Which occupied and virtual blocks of T1 and T2 matter: 6 electrons in 5 orbitals of metaboric acid with its O1–H bond stretched to 2.05 Å

Metaboric acid (BHO₂, SMILES OB=O, with its heavy atoms numbered from the left), with its O1–H bond stretched from 0.95 to 2.05 Å. Bond lengths in Å: B–O3 1.20. We keep 6 electrons in 5 localized RHF/6-31G* orbitals, and freeze the other 16. Filled in the mean field: 1 = sp(O3), 2 = σ(O1–H), 3 = π(B–O3). Empty: 4 = σ*(O1–H), 5 = π*(B–O3).

H = Σ h_pq E_pq + ½ Σ (pq|rs)(E_pq E_rs − δ_qr E_ps), where E_pq = a_p†a_q + b_p†b_q, and a and b annihilate up and down electrons. Our bounds are for this finite model, defined by these rounded integrals, with h_pq = h_qp, (pq|rs) = (qp|rs) = (rs|pq) and all others zero. Repulsion integrals under 3 were replaced by their mean field. All energies are in millihartree.
h11 = −3090, h22 = −1795, h33 = −2700, h44 = −1451, h55 = −1826, h12 = −1, h14 = 14, h23 = 74, h24 = −234, h25 = 47, h34 = −176, h35 = 370, h45 = 88
(11|11) = 867, (11|22) = 176, (11|33) = 620, (11|44) = 154, (11|55) = 413, (22|22) = 510, (22|33) = 211, (22|44) = 445, (22|55) = 313, (33|33) = 630, (33|44) = 182, (33|55) = 452, (44|44) = 537, (44|55) = 237, (55|55) = 470
(13|13) = 60, (15|15) = 32, (23|23) = 6, (24|24) = 174, (25|25) = 37, (34|34) = 17, (35|35) = 105, (45|45) = 19
(11|14) = −7, (11|23) = −11, (11|24) = 30, (11|25) = −27, (11|34) = 72, (11|35) = −177, (11|45) = −37, (22|23) = 6, (22|24) = 100, (22|25) = 67, (22|34) = −20, (22|35) = 40, (22|45) = 52, (33|14) = −3, (33|23) = −17, (33|24) = 35, (33|25) = −33, (33|34) = 66, (33|35) = −127, (33|45) = −32, (44|14) = 3, (44|23) = 25, (44|24) = −52, (44|25) = 55, (44|34) = −45, (44|35) = 23, (44|45) = 23, (55|23) = −25, (55|24) = 83, (55|25) = −26, (55|34) = 31
(13|14) = 10, (13|15) = −39, (14|15) = −7, (23|24) = −17, (23|25) = 8, (23|34) = −5, (23|35) = −6, (24|25) = 30, (24|34) = 24, (24|35) = 11, (24|45) = 41, (25|34) = −6, (25|35) = −5, (25|45) = 21, (34|35) = −26, (34|45) = −4, (35|45) = 16

We want the energy E of the lowest singlet to within 0.05, using only some blocks of the three-index conditions. A block takes each factor from one class of the mean field's orbitals: occupied (o), {1,2,3}; virtual (v), {4,5}. The variational 2-RDM (two-electron reduced density matrix) lower bound, or bootstrap, is a semidefinite program. Its unknowns are the one- and two-body moments (expectation values), and it minimizes ⟨H⟩ under conditions that the true state meets. The moments that it finds, the minimizer, need not be those of any state. They can be taken real, and averaged over spin rotations. We start with the sum rules ⟨N⟩ = 6, ⟨E_pq N⟩ = 6⟨E_pq⟩ and ⟨S²⟩ = 0, and with ⟨O†O⟩ ≥ 0 for every O that removes two electrons (the P condition), adds two (Q) or moves one (G). At each step we try further conditions, shortlist them, and from that list keep the cheapest that meets the target, or else the cheapest that gains at least three quarters as much as the best. A new block can be a matrix of its own, or share one with other blocks, which adds the entries between them. If it joins the last matrix that we kept, we count only the rise in cost.

For orbital 1, say, α1 = a1†a1, β1 = b1†b1, α1′ = 1 − α1, n1 = E11, m1 = 2 − n1, S1 is its spin, and z1 projects on zero occupation. A configuration lists the number of electrons in each orbital. The upper bound comes from a trial state, here the lowest singlet eigenvector, at −9363.939. Its main configurations, with their weights rounded down, are 22200 77.3%, 20220 12.9%, 21210 3.7%, 21120 2.0%, 22002 0.88%, 22110 0.83%. Numbers are computed in floating point unless they are called proved. Proved bounds are rounded outwards. Unproved energies and gains can be off by 1 in their last digit, as we round them so that they add up. Working uses the printed numbers, an expectation value given without working uses the unrounded moments, and a 0 may be a small number rounded.

Step 1. P, Q and G give −9366.044, which leaves a gap of 2.105. We show a few of the moments, rounded, in units of 10⁻⁴. We mostly pick ones that differ a lot from the trial state's, or that a test below depends on.
moment | meaning | trial state | minimizer
m2 | holes in σ(O1–H) | 3338 | 3283
m2m3 | holes in σ(O1–H) times holes in π(B–O3) | 357 | 514
m2n5 | holes in σ(O1–H) times electrons in π*(B–O3) | 209 | 395
m3n4 | holes in π(B–O3) times electrons in σ*(O1–H) | 798 | 962
n4n5 | electrons in σ*(O1–H) times electrons in π*(B–O3) | 222 | 406
E52² | a pair from σ(O1–H) to π*(B–O3) | −195 | −738
E53² | a pair from π(B–O3) to π*(B–O3) | −2066 | −2257
Against the trial state, the minimizer changes the terms of H that move no electrons by +1.10. Among the others, it saves most on moving a pair from σ(O1–H) to π*(B–O3) (−2.01), then a pair from π(B–O3) to π*(B–O3) (−2.01).

To find the numbered tests, we scan thousands of simple three-index inequalities at the minimizer, and pick a few that it breaks, favouring short ones with a large estimated gain.

Erdahl's T1 condition is ⟨O†O + OO†⟩ ≥ 0 for any sum O of products of three annihilators. The three-body terms cancel.
(1) This tests the amplitude for moving an electron from σ(O1–H) to σ*(O1–H) with the T1 operators u = b2a4a5, v = a3a4b5 and w = a2b2a5, writing (u,v) for ⟨u†v + vu†⟩.
(u,u) = ⟨β2α4α5 + β2′α4′α5′⟩ = ⟨β2′ − β2′α4 − β2′α5 + α4α5⟩ = 1642 − 1437 − 91 + 89 = 203
(v,v) = ⟨α3α4β5 + α3′α4′β5′⟩ = ⟨α3′ − α3′α4 − α3′β5 + α4β5⟩ = 394 − 280 − 176 + 114 = 52
(w,w) = ⟨α2β2α5 + α2′β2′α5′⟩ = ⟨α5 + α2′β2′ − α2′α5 − β2′α5⟩ = 221 + 1351 − 107 − 91 = 1374
(u,v) = ⟨−a3†b5†b2a5⟩ = −38
(u,w) = ⟨a4†a2β2′ − a4†a2α5⟩ = 490 − (−30) = 520
(v,w) = 0
For O = 3u + 2v − w, (O,O) = 9(203) + 4(52) + 1374 + 12(−38) − 6(520) − 4(0) = −167, which is impossible. The trial state gives 81.

T2 is like T1, but for products of a creator followed by two annihilators.
A condition's cost is its number of Lagrange multipliers: one for an equation or inequality, and r(r + 1)/2 for each spin block with r rows, which makes 1000 for P, Q and G. Its least eigenvalue is that of its matrix at the current minimizer, in the moments' units, with a row for each distinct product of operators. Its gain is the rise in the bound when we add it and solve again.
condition | cost | least eigenvalue | gain
T1 on ooo | 37 | 7860 | 0.000
T1 on oov | 192 | −28 | 0.567
T1 on ovv | 84 | −28 | 0.647
T1 on vvv | 3 | 7857 | 0.000
T2 on o†oo | 423 | −0.37 | 0.001
T2 on o†ov | 837 | −26 | 0.625
T2 on o†vv | 84 | 7820 | 0.000
T2 on v†oo | 192 | 7852 | 0.000
T2 on v†ov | 378 | −26 | 0.649
T2 on v†vv | 39 | 23 | 0.000
We keep T1 on ovv, and the gap falls to 1.458.

Step 2.
moment | meaning | trial state | minimizer
z3 | π(B–O3) empty | 180 | 200
m2n5 | holes in σ(O1–H) times electrons in π*(B–O3) | 209 | 414
n4n5 | electrons in σ*(O1–H) times electrons in π*(B–O3) | 222 | 417
E53² | a pair from π(B–O3) to π*(B–O3) | −2066 | −2178
E43E32 | electrons from π(B–O3) to σ*(O1–H) and from σ(O1–H) to π(B–O3) | −202 | −287

(2) This tests the amplitude for moving an electron from σ(O1–H) to σ*(O1–H) with the T2 operators u = b3†a3a4, v = b3†a2a3 and w = b2†a3a4.
(u,u) = ⟨α3β3′α4 + α3′β3α4′⟩ = ⟨α3′ − α3′β3′ − α3′α4 + β3′α4⟩ = 391 − 200 − 292 + 211 = 110
(v,v) = ⟨α2α3β3′ + α2′α3′β3⟩ = ⟨β3′ + α2′α3′ − α2′β3′ − α3′β3′⟩ = 391 + 88 − 180 − 200 = 99
(w,w) = ⟨β2′α3α4 + β2α3′α4′⟩ = ⟨α3′ − β2′α3′ + β2′α4 − α3′α4⟩ = 391 − 180 + 1451 − 292 = 1370
(u,v) = ⟨a4†a2α3′ − a4†a2β3′⟩ = −37 − 69 = −106
(u,w) = ⟨b3†b2α3′ − b3†b2α4⟩ = −48 − (−408) = 360
(v,w) = ⟨a4†b3†b2a2⟩ = −229
For O = 6u + 4v − w, (O,O) = 36(110) + 16(99) + 1370 + 48(−106) − 12(360) − 8(−229) = −662, which is impossible. The trial state gives 325.

(3) This tests the amplitude for moving an electron from π(B–O3) to σ*(O1–H) with the T1 operators u = a2b3a5, v = b2a4a5 and w = a3b4a5.
(u,u) = ⟨α2β3α5 + α2′β3′α5′⟩ = ⟨α5 + α2′β3′ − α2′α5 − β3′α5⟩ = 217 + 180 − 118 − 169 = 110
(v,v) = ⟨β2α4α5 + β2′α4′α5′⟩ = ⟨β2′ − β2′α4 − β2′α5 + α4α5⟩ = 1667 − 1451 − 89 + 92 = 219
(w,w) = ⟨α3β4α5 + α3′β4′α5′⟩ = ⟨α3′ − α3′β4 − α3′α5 + β4α5⟩ = 391 − 211 − 187 + 116 = 109
(u,v) = ⟨−a4†b2†b3a2⟩ = 140
(u,w) = ⟨a3†b4†b3a2⟩ = −106
(v,w) = ⟨−a3†b4†b2a4⟩ = −71
For O = 2u − v + w, (O,O) = 4(110) + 219 + 109 − 4(140) + 4(−106) − 2(−71) = −74, which is impossible. The trial state gives 46.

From here on we list a block on its own only if its least eigenvalue is negative, and among the six lowest for single blocks. We try only a few shared matrices: up to five that add a block to the last matrix that we kept and, from step 3, up to two that pair new blocks of the other type, T1 or T2. Where there are more to choose from, we compare their least eigenvalues, and favour low ones. We solve with 12 conditions, and list 7.
condition | cost | least eigenvalue | gain
T1 on oov | 192 | −10 | 0.046
T2 on o†oo | 423 | −0.13 | 0.000
T2 on o†ov | 837 | −8.4 | 0.046
T2 on v†ov | 378 | −1.4 | 0.048
T1 on ovv and ooo in one matrix | 136 | −30 | 0.466
T1 on ovv and oov in one matrix | 426 | −57 | 1.032
T1 on ovv and vvv in one matrix | 27 | −14 | 0.126
The last addition has cut the gain of T1 on oov from 0.567 to 0.046. We keep T1 on ovv and oov in one matrix, and the gap falls to 0.426.

Step 3. The unit is now 10⁻⁵.
moment | meaning | trial state | minimizer
z1 | sp(O3) empty | 32 | 46
m2n5 | holes in σ(O1–H) times electrons in π*(B–O3) | 2090 | 2363
S4·S5 | spin correlation of σ*(O1–H) and π*(B–O3) | −494 | −415
E52² | a pair from σ(O1–H) to π*(B–O3) | −1947 | −3292
E41E12 | electrons from sp(O3) to σ*(O1–H) and from σ(O1–H) to sp(O3) | −3 | −44

T2′ extends T2 by letting each of its two squares add its own single annihilators, on any of the same orbitals, to O.
(4) This tests the amplitude for moving an electron from σ(O1–H) to σ*(O1–H) with the T2′ operators u = b1†a1b2, v = α1′a4 and w = β1′a4.
(u,u) = ⟨α1β1′β2 + α1′β1β2′⟩ = ⟨β1′ − α1′β1′ + α1′β2′ − β1′β2′⟩ = 47 − 46 + 21 − 25 = −3, which is already impossible
(v,v) = ⟨α1′α4 + α1′α4′⟩ = ⟨α1′⟩ = 47
(w,w) = ⟨β1′α4 + β1′α4′⟩ = ⟨β1′⟩ = 47
(u,v) = ⟨−a4†b1†b2a1⟩ = 14
(u,w) = ⟨a4†b1†b2a1⟩ = −14
(v,w) = ⟨α1′β1′⟩ = 46
For O = u − v + w, (O,O) = −3 + 47 + 47 − 2(14) + 2(−14) − 2(46) = −57, which is impossible. The trial state gives 1.5.

We solve with 12 conditions, and list 6.
condition | cost | least eigenvalue | gain
T2 on o†oo | 423 | −9.8 | 0.004
T2 on o†ov | 837 | −7.2 | 0.006
T1 on ovv, oov and ooo in one matrix | 286 | −164 | 0.266
T1 on ovv, oov and vvv in one matrix | 63 | −147 | 0.213
T2 on o†vv and v†ov in one matrix | 786 | −95 | 0.103
T2 on o†ov and v†oo in one matrix | 1785 | −91 | 0.131
We keep T1 on ovv, oov and vvv in one matrix, and the gap falls to 0.213.

Step 4.
moment | meaning | trial state | minimizer
z1 | sp(O3) empty | 32 | 47
m1m2 | holes in sp(O3) times holes in σ(O1–H) | 21 | 80
m1n4 | holes in sp(O3) times electrons in σ*(O1–H) | 32 | 97
E51² | a pair from sp(O3) to π*(B–O3) | −3252 | −3960
E41E12 | electrons from sp(O3) to σ*(O1–H) and from σ(O1–H) to sp(O3) | −3 | −45
Against the trial state, the minimizer changes the terms of H that move no electrons by +0.408. Among the others, it saves most on moving a pair from sp(O3) to π*(B–O3) (−0.227), then a pair from σ(O1–H) to π*(B–O3) (−0.123), then an electron from σ(O1–H) to π*(B–O3) (−0.118).

(5) This tests the amplitude for moving an electron from σ(O1–H) to σ*(O1–H) with the T2 operators u = b1†a1a4 and v = b1†a1a2.
(u,u) = ⟨α1β1′α4 + α1′β1α4′⟩ = ⟨α1′ − α1′β1′ − α1′α4 + β1′α4⟩ = 49 − 47 − 29 + 19 = −8, which is already impossible
(v,v) = ⟨α1β1′α2 + α1′β1α2′⟩ = ⟨β1′ − α1′β1′ + α1′α2′ − β1′α2′⟩ = 49 − 47 + 24 − 16 = 10
(u,v) = ⟨−a4†a2α1′ + a4†a2β1′⟩ = −(−14) + (−5) = 9
For O = 2u − v, (O,O) = 4(−8) + 10 − 4(9) = −58, which is impossible. The trial state gives 1.2.

We solve with 10 conditions, and list 5.
condition | cost | least eigenvalue | gain
T2 on o†oo | 423 | −15 | 0.008
T2 on o†ov | 837 | −12 | 0.012
T1 on ovv, oov, vvv and ooo in one matrix | 302 | −41 | 0.105
T2 on o†oo and o†ov in one matrix | 2394 | −25 | 0.025
T2 on o†vv and v†ov in one matrix | 786 | −22 | 0.021
The last addition has raised the gain of T2 on o†oo from 0.004 to 0.008. We keep T1 on ovv, oov, vvv and ooo in one matrix, and the gap falls to 0.108.

Step 5.
moment | meaning | trial state | minimizer
z1 | sp(O3) empty | 32 | 39
m1m2 | holes in sp(O3) times holes in σ(O1–H) | 21 | 61
m1n4 | holes in sp(O3) times electrons in σ*(O1–H) | 32 | 79
E51² | a pair from sp(O3) to π*(B–O3) | −3252 | −3627
E41E12 | electrons from sp(O3) to σ*(O1–H) and from σ(O1–H) to sp(O3) | −3 | −11

(6) This tests the amplitude for moving an electron from σ(O1–H) to σ*(O1–H) with the T2 operators u = b1†a1a2, v = b1†a1a4 and w = b1†a1a5.
(u,u) = ⟨α1β1′α2 + α1′β1α2′⟩ = ⟨β1′ − α1′β1′ + α1′α2′ − β1′α2′⟩ = 41 − 39 + 14 − 17 = −1, which is already impossible
(v,v) = ⟨α1β1′α4 + α1′β1α4′⟩ = ⟨α1′ − α1′β1′ − α1′α4 + β1′α4⟩ = 41 − 39 − 20 + 20 = 2
(w,w) = ⟨α1β1′α5 + α1′β1α5′⟩ = ⟨α1′ − α1′β1′ − α1′α5 + β1′α5⟩ = 41 − 39 − 37 + 37 = 2
(u,v) = ⟨−a4†a2α1′ + a4†a2β1′⟩ = −(−3) + 0 = 3
(u,w) = ⟨−a5†a2α1′ + a5†a2β1′⟩ = −(−5) + (−6) = −1
(v,w) = ⟨−a5†a4α1′ + a5†a4β1′⟩ = −(−5) + (−5) = 0
For O = 3u − 2v + w, (O,O) = 9(−1) + 4(2) + 2 − 12(3) + 6(−1) − 4(0) = −41, which is impossible. The trial state gives 3.9.

We solve with 8 conditions, and list 3.
condition | cost | least eigenvalue | gain
T2 on o†oo | 423 | −0.85 | 0.000
T2 on o†ov and v†ov in one matrix | 2295 | −6.2 | 0.021
T2 on o†ov and v†oo in one matrix | 1785 | −5.1 | 0.004
We keep T2 on o†ov and v†ov in one matrix, and the gap falls to 0.087.

Step 6.
moment | meaning | trial state | minimizer
m1 | holes in sp(O3) | 65 | 77
m1m2 | holes in sp(O3) times holes in σ(O1–H) | 21 | 69
m1n4 | holes in sp(O3) times electrons in σ*(O1–H) | 32 | 85
E51² | a pair from sp(O3) to π*(B–O3) | −3252 | −3497
E52² | a pair from σ(O1–H) to π*(B–O3) | −1947 | −2228

We solve with 8 conditions, and list 4.
condition | cost | least eigenvalue | gain
T2 on o†ov, v†ov and o†oo in one matrix | 2313 | −0.82 | 0.002
T2 on o†ov, v†ov and o†vv in one matrix | 894 | −8.1 | 0.020
T2 on o†ov, v†ov and v†oo in one matrix | 1452 | −5.9 | 0.014
T2 on o†ov, v†ov and v†vv in one matrix | 579 | 0 | 0.000
We keep T2 on o†ov, v†ov and o†vv in one matrix, and the gap falls to 0.067.

Step 7.
moment | meaning | trial state | minimizer
m1m2 | holes in sp(O3) times holes in σ(O1–H) | 21 | 59
m1n4 | holes in sp(O3) times electrons in σ*(O1–H) | 32 | 79
n4n5 | electrons in σ*(O1–H) times electrons in π*(B–O3) | 2217 | 2280
E52² | a pair from σ(O1–H) to π*(B–O3) | −1947 | −2129
E53² | a pair from π(B–O3) to π*(B–O3) | −20665 | −20734
Against the trial state, the minimizer changes the terms of H that move no electrons by +0.064. Among the others, it saves most on moving a pair from π(B–O3) to π*(B–O3) (−0.073), then a pair from σ(O1–H) to π*(B–O3) (−0.067), then an electron from σ(O1–H) to π*(B–O3) (−0.044).

We solve with 6 conditions, and list 3.
condition | cost | least eigenvalue | gain
T2 on o†ov, v†ov, o†vv and o†oo in one matrix | 2664 | −20 | 0.034
T2 on o†ov, v†ov, o†vv and v†oo in one matrix | 1686 | −3.1 | 0.018
T2 on o†ov, v†ov, o†vv and v†vv in one matrix | 681 | −2.4 | 0.001
We keep T2 on o†ov, v†ov, o†vv and v†oo in one matrix, and the gap falls to 0.049.

These seven additions cost 5750, and meet the target. Leaving out each matrix in turn would lose 0.021 and 0.059. For comparison, P, Q and G would leave 0.108 with all of T1 at a cost of 875, or 0.000 with all of T2′ at a cost of 10455.

For the conditions that we kept, the Lagrange multipliers write H as a constant plus terms with nonnegative expectation values (a sum-of-squares certificate, too long to print). Rounding them and the trial state, checking in exact arithmetic and rounding the result outwards proves −9363.989 ≤ E ≤ −9363.939.
Evaluating the certificate in the trial state shows where the remaining gap is, rounded so as to add up: 0.015 in P, 0.006 in Q, 0.009 in G, 0.010 in T1 on ovv, oov, vvv and ooo in one matrix and 0.009 in T2 on o†ov, v†ov, o†vv and v†oo in one matrix.